Ground state of 21 particles with the inverse-cube repulsion 1/r³ on an oblate spheroid

21 identical classical particles lie on the spheroid ρ² + (z/0.5)² = 1 (ρ is the distance from the z axis). Each of the 210 pairs adds v = 1/r³, with r the straight-line distance. Enclose the lowest energy E₀ over all configurations.

Bounds are rounded outwards (lower ones down, upper ones up). Gaps come from the printed bounds, and shares of the gap are rounded so that they add up.

The tangent in r² at r = 1.45 gives v ≥ 0.82004 − 0.23402r² (rounded outwards). All points lie in a ball of squared radius 1, so Σ_pairs r² ≤ 441, and E₀ ≥ 69. A regular 21-gon at ρ = 1 has the distances 0.298, 0.59, 0.868, 1.127, 1.36, 1.564, 1.732, 1.862, 1.95, 1.994. Unrounded, they give v = 37.76, 4.881, 1.530, 0.6993, 0.3972, 0.2616, 0.1925, 0.1550, 0.1349, 0.1261, so E₀ ≤ 969.

The best of 600 numerical descents (point group C5v), with its particles grouped by place on the meridian, and with distances and energies from the unrounded positions:
particles | ρ | z | azimuths φ (°) | nearest r | Σv within
1 | 0 | 0.5 | – | 0.647 | 0
5 | 0.637 | 0.385 | 36 108 180 252 324 | 0.588 | 14.71
10 | 0.98 to 1 | −0.09 to 0.04 | 0 36 72 108 144 180 216 252 288 324 | 0.59 to 0.63 | 51.59
5 | 0.546 | −0.419 | 0 72 144 216 288 | 0.642 | 23.38
Pairs between rows add 18.44 (1 with 2), 7.11 (1 with 3), 4.09 (1 with 4), 68.60 (2 with 3), 21.11 (2 with 4), 62.90 (3 with 4). The total, verified and rounded up, gives E₀ ≤ 271.93.

Let K(x, x′) = Σ_m K_m(s, s′) cos m(φ − φ′), s being the place on the meridian. If each K_m is a positive semidefinite form in a few functions of s, then Σ_ij K, with i = j included, is a sum of squares. Subtracting it and sharing the one-body terms among the pairs gives E₀ ≥ 210 min [v − 2K(x, x′) + W(x) + W(x′)] with W = −K(x, x)/20. With functions adapted to the trial configuration above, a semidefinite program picks K at sampled positions, and the minimum is then bounded rigorously on small cells that cover all positions. Its dual, the relaxed optimum, is a pair distribution that no configuration need have. The table gives its (uncertified) particle count and mean z in zones cut midway between the rows above. Gaps are relative to 21a|v′(a)| = 257, with a = 0.626 the median nearest distance.
functions for m = 0, 1, … | relaxed optimum | lower bound | gap | seconds
4 2 1 1 | 1.86 at 0.49, 0.2 at 0.42, 16.41 at 0.01, 2.53 at −0.49 | 171 | 39% | 4.6
5 3 3 2 1 1 | 0.58 at 0.48, 3.71 at 0.44, 12.49 at 0.01, 4.22 at −0.45 | 235.2 | 14% | 5.2
8 5 5 4 3 2 1 1 | 0.35 at 0.49, 5.02 at 0.41, 10.46 at ≈0, 5.17 at −0.42 | 265.62 | 2.5% | 7.9
10 8 7 6 5 5 4 3 2 2 1 1 | 0.62 at 0.49, 5 at 0.39, 9.84 at ≈0, 5.54 at −0.41 | 270.41 | 0.59% | 10
13 11 10 10 9 8 7 6 5 4 4 3 2 2 1 1 | 0.5 at 0.5, 5 at 0.4, 10.03 at ≈0, 5.47 at −0.41 | 271.12 | 0.32% | 32

A harmonic costs nothing on a thin ring where its own sum vanishes. On the trial's largest row, the unrounded angles give Σ_ij cos m(φ − φ′) = 0, 0, 0, 0, 0, 0, 0, 0, 0, 100, 0, 0, 0, 0 for m = 1 to 14. Of the best kernel's gap of 0.81 (with shares from unrounded values), 17% is the trial's Σ_ij K, led by m = 0 (10%) and m = 5 (7%). Passing from sampled positions to whole cells loses 60%, and the rest is pairs above the minimum.

The number n of particles with |z| < 0.5 cos(3π/32) ≈ 0.478 is 20 in the trial and 20.03 in the best kernel's relaxed optimum. Adding up the table's zones by their means would give 20.50, but the cut runs through a zone. Once n is fixed, pairs with two, one or no particles there can have separate minima. For n = 20 a new kernel gives 190 × 1.29179 + 20 × 1.29204 ≥ 271.28. One more kernel is made for n = 0 to 19 together and one for n = 21 (95 s in all), and each n takes the best bound from any kernel, the earlier ones included:
n | E, at least
0 to 17 | 273.05
18 | 272.34
19 | 271.65
20 | 271.28
21 | 271.90
Bounds above 271.93 rule out all but n = 19 to 21 for a ground state. In all, 271.28 ≤ E₀ ≤ 271.93, a gap of 0.25% against the tangent's 79%.